Two-electron density-matrix bounds for TcO₄⁻, (12e, 12o)

The model geometry is Td, with these bond lengths in Å: each Tc–O 1.72. H is the Coulomb Hamiltonian of 12 electrons in the 12 natural orbitals of a ¹A₁ CASSCF/def2-SVP (core potential on Tc) solution, with 18 inner orbitals (7 a₁, 1 a₂, 5 b₁, 5 b₂) kept full. This finite model is defined by its integrals in double precision, and its lower bounds say nothing about the continuum.

Orbitals (C2v labels; main atomic weights; outer means beyond the valence shells):
1 (a₂): π(Tc–O1, Tc–O2); O1/O2 2p 67%, Tc 4d 32%
2 (a₁): π(Tc–O1, Tc–O2); O1/O2 2p 63%, Tc 4d 35%
3 (a₁): σ(Tc–O); O1/O2 2p 60%, O3/O4 2p 34%
4 (b₁): σ(Tc–O3, Tc–O4); O3/O4 2p 60%, Tc 4d 39%
5 (b₂): σ(Tc–O1, Tc–O2); O1/O2 2p 61%, Tc 4d 38%
6 (a₁): σ(Tc–O); O3/O4 2p 41%, Tc 4d 34%
7 (b₂): σ*(Tc–O1, Tc–O2); Tc 4d 48%, O1/O2 2p 36%
8 (a₁): σ*(Tc–O); Tc 4d 47%, O3/O4 2p 23%
9 (b₁): σ*(Tc–O3, Tc–O4); Tc 4d 45%, O3/O4 2p 38%
10 (a₁): π*(Tc–O); Tc 4d 55%, O1/O2 2p 24%
11 (a₂): π*(Tc–O); Tc 4d 58%, O1/O2 2p 24%
12 (a₁): outer

The determinant Φ with occupations |222222000000⟩ lies at −379.2012 hartree. E is H's lowest singlet eigenvalue, in millihartree (mEh) from there, and −E will be called the correlation energy. How closely does each positivity condition bound E, and what does it forbid?

Energy bounds are rounded outwards (lower ones down, upper ones up). The gaps and percentages that follow come from the printed numbers, and are rounded down where marked ≥.

⟨H⟩ is linear in the one- and two-electron density matrices (the moments), so its minimum under conditions that every state obeys is a lower bound, here certified in interval arithmetic. The minimizing moments are called the optimum. With annihilators a, occupations n = a†a and their total N, ⟨B†B⟩ ≥ 0 for any linear combination B of monomials aa (D), a†a† (Q) or a†a (G). For aaa (T1) or a†aa (T2), the three-electron terms cancel in ⟨B†B + BB†⟩ ≥ 0. The moments are spin-invariant, and obey the sum rules ⟨X(N − 12)⟩ = ⟨XS_z⟩ = 0 for X = 1 or a†a. So the 12 electrons form 21 singlet and 45 triplet pairs, as do the 12 holes. The 1,482 distinct moments fill blocks of these sizes.
operators | A₁ | A₂ | B₁ | B₂
D, Q, spin 0 | 30 | 16 | 16 | 16
D, Q, spin 1 | 18 | 16 | 16 | 16
G, spin 0 | 48 | 32 | 32 | 32
G, spin 1 | 48 | 32 | 32 | 32
T1, spin 1/2 | 158 | 138 | 138 | 138
T1, spin 3/2 | 46 | 58 | 58 | 58
T2, spin 1/2 | 480 | 416 | 416 | 416
T2, spin 3/2 | 204 | 196 | 196 | 196

H couples Φ by V = 137 mEh to a function with occupations |222121011000⟩ that lies Δ = 1231 above it, so those two alone reach about Δ/2 − √(V² + Δ²/4) = −15. Full CI (57,168 ¹A₁ functions) gives a state Ψ with the leading weights |222222000000⟩ 0.870, |222121011000⟩ 0.011, |222022002000⟩ 0.0089, |122212100010⟩ 0.0074, |212212100100⟩ 0.0066, |221122011000⟩ 0.0055 and occupations 1.962, 1.962, 1.954, 1.948, 1.948, 1.948, 0.063, 0.062, 0.061, 0.038, 0.037, 0.016. Ψ proves E ≤ −200.207 and is numerically exact, so a lower bound's gap to that is its own slack. Among cheaper upper bounds, CISD (199 functions) gives −176, CISDT (1,539 functions) gives −180.5 and CISDTQ (7,206 functions) gives −197.7.

In the ladder, Pauli caps each spin orbital at one electron. An eigenvalue is the least value of a condition's mean square over B with coefficients of norm 1, and the last column has those below −10⁻⁵ of the next two conditions, at each optimum.
conditions | E ≥ | gap | gap over −E | seconds | eigenvalues
D | −8627 | 8426.793 | 4209% | 2.0 | Q −5.0, G −30
D+Pauli | −6146 | 5945.793 | 2970% | 2.1 | Q −1.0, G −10
DQ | −1538 | 1337.793 | 668% | 2.1 | G −3.3, T1 −0.38
DG | −229.7 | 29.493 | 15% | 2.9 | Q −0.063, T1 −0.062
DQG | −224.1 | 23.893 | 12% | 3.2 | T1 −0.014, T2 −0.027
DQG+T1 | −211.47 | 11.263 | 5.6% | 9.1 | T2 −0.0062
DQG+T2 | −201.431 | 1.224 | 0.61% | 95 | –
DQG+T1+T2 | −201.431 | 1.224 | 0.61% | 101 | –

D alone lets orbital 5 [σ(Tc–O1, Tc–O2)] hold 4.81 electrons, and Pauli closes 29% of the D gap.

The D+Pauli optimum violates Q, for example on orbitals 4 [σ(Tc–O3, Tc–O4)] and 6 [σ(Tc–O)]. For B = a†₄↑a†₆↑, B†B = (1−n₄↑)(1−n₆↑) = 1 − n₄↑ − n₆↑ + n₄↑n₆↑ has the mean 0.001 in Ψ, but −0.882 in that optimum. In all, Q closes 78% of the D+Pauli gap. Imposing this inequality alone gives E ≥ −5961, or 4.0% of the gain from Q. All of Q on these 2 orbitals gives E ≥ −5857, or 6.3% of that gain.

The DQ optimum violates G, for example on orbitals 3 [σ(Tc–O)] and 4 [σ(Tc–O3, Tc–O4)]. For B = a†₃↑a₄↑, B†B = (1−n₃↑)n₄↑ = n₄↑ − n₃↑n₄↑ has the mean 0.022 in Ψ, but −0.149 in that optimum. In all, G closes 98% of the DQ gap. Imposing this inequality alone gives E ≥ −1536, or 0.2% of the gain from G. All of G on these 2 orbitals gives E ≥ −1535, or 0.2% of that gain.

The DG optimum violates Q, for example on orbitals 3 [σ(Tc–O)], 5 [σ(Tc–O1, Tc–O2)] and 7 [σ*(Tc–O1, Tc–O2)]. Take B₁ = a†₇↑a†₇↓, B₂ = a†₃↑a†₃↓ and B₃ = a†₅↑a†₅↓.
rounded mean of | Ψ | DG
B₁†B₁ = (1−n₇↑)(1−n₇↓) = 1 − n₇↑ − n₇↓ + n₇↑n₇↓ | 0.951 | 0.949
B₂†B₂ = (1−n₃↑)(1−n₃↓) = 1 − n₃↑ − n₃↓ + n₃↑n₃↓ | 0.007 | 0.024
B₃†B₃ = (1−n₅↑)(1−n₅↓) = 1 − n₅↑ − n₅↓ + n₅↑n₅↓ | 0.009 | 0.010
B₁†B₂ = a₇↓a₇↑a†₃↑a†₃↓ = a†₃↑a†₃↓a₇↓a₇↑ | −0.056 | −0.080
B₁†B₃ = a₇↓a₇↑a†₅↑a†₅↓ = a†₅↑a†₅↓a₇↓a₇↑ | −0.078 | −0.096
B₂†B₃ = a₃↓a₃↑a†₅↑a†₅↓ = a†₅↑a†₅↓a₃↓a₃↑ | 0.006 | −0.008
For B = B₁ + 3B₂ + 5B₃, the last column gives ⟨B†B⟩ = 0.949 + 9×0.024 + 25×0.010 − 6×0.080 − 10×0.096 − 30×0.008 = −0.265, against 0.303 in Ψ. In all, Q closes 19% of the DG gap. Imposing this 3×3 block alone gains next to nothing. All of Q on these 3 orbitals gains next to nothing.

The DQG optimum violates T1, for example on orbitals 1 [π(Tc–O1, Tc–O2)], 5 [σ(Tc–O1, Tc–O2)] and 11 [π*(Tc–O)]. For B = a₁₁↑a₅↑a₁↑ (braces are anticommutators), {B†, B} = n₁↑n₅↑n₁₁↑ + (1−n₁↑)(1−n₅↑)(1−n₁₁↑) = 1 − n₁↑ − n₅↑ − n₁₁↑ + n₁↑n₅↑ + n₁↑n₁₁↑ + n₅↑n₁₁↑ has the mean 0.001 in Ψ, but −0.002 in that optimum. In all, T1 closes 53% of the DQG gap. Imposing this inequality alone gains next to nothing. All of T1 on these 3 orbitals gains next to nothing.

The DQG optimum violates T2, for example on orbitals 1 [π(Tc–O1, Tc–O2)], 9 [σ*(Tc–O3, Tc–O4)] and 11 [π*(Tc–O)]. For B = a†₉↓a₁₁↑a₁↑, {B†, B} = n₁↑(1−n₉↓)n₁₁↑ + (1−n₁↑)n₉↓(1−n₁₁↑) = n₉↓ − n₁↑n₉↓ + n₁↑n₁₁↑ − n₉↓n₁₁↑ has the mean 0.001 in Ψ, but −0.002 in that optimum. In all, T2 closes 95% of the DQG gap. Imposing this inequality alone gains next to nothing. All of T2 on these 3 orbitals gains next to nothing.

T2 closes 89% of the DQG+T1 gap. Its eigenvalue −0.0062 at that optimum belongs to B = 0.29 a†₃↑a₇↑a₅↑ + 0.23 a†₅↑a₇↑a₃↑ + 0.17 a†₃↓a₇↑a₅↓ + 0.15 n₄↓a₈↑ + 0.15 a†₅↓a₇↑a₃↓ + …

The optima's moments, here and above, are uncertified. In this selection, n with no arrow counts both spins, and S is an orbital's spin.
rounded mean of | Ψ | DQG+T1+T2 | DQG+T1 | DQG | DQ
n₁ | 1.962 | 1.961 | 1.958 | 1.955 | 1.514
n₂ | 1.962 | 1.961 | 1.958 | 1.954 | 1.523
n₃ | 1.954 | 1.954 | 1.947 | 1.943 | 1.650
n₄ | 1.948 | 1.948 | 1.942 | 1.940 | 1.542
n₅ | 1.948 | 1.947 | 1.941 | 1.935 | 1.526
n₆ | 1.948 | 1.947 | 1.941 | 1.939 | 1.572
n₇ | 0.063 | 0.065 | 0.072 | 0.073 | 0.477
n₈ | 0.062 | 0.063 | 0.067 | 0.067 | 0.473
n₉ | 0.061 | 0.062 | 0.064 | 0.065 | 0.464
n₁₀ | 0.038 | 0.039 | 0.046 | 0.055 | 0.531
n₁₁ | 0.037 | 0.038 | 0.048 | 0.054 | 0.528
n₁₂ | 0.016 | 0.016 | 0.016 | 0.019 | 0.200
a†₉↑a†₉↓a₄↓a₄↑ | −0.098 | −0.098 | −0.104 | −0.112 | −0.315
a†₇↑a†₇↓a₅↓a₅↑ | −0.078 | −0.079 | −0.082 | −0.091 | −0.449
a†₁₁↑a†₁₁↓a₁↓a₁↑ | −0.071 | −0.072 | −0.080 | −0.083 | −0.404
S₁·S₁₁ | −0.016 | −0.017 | −0.018 | −0.019 | −0.076
S₅·S₇ | −0.013 | −0.013 | −0.013 | −0.012 | 0.008

So −201.431 ≤ E ≤ −200.207. CISD provably holds at least 176/224.1 ≥ 78.5% of the correlation energy by DQG, and 176/201.431 ≥ 87.3% by DQG+T1+T2.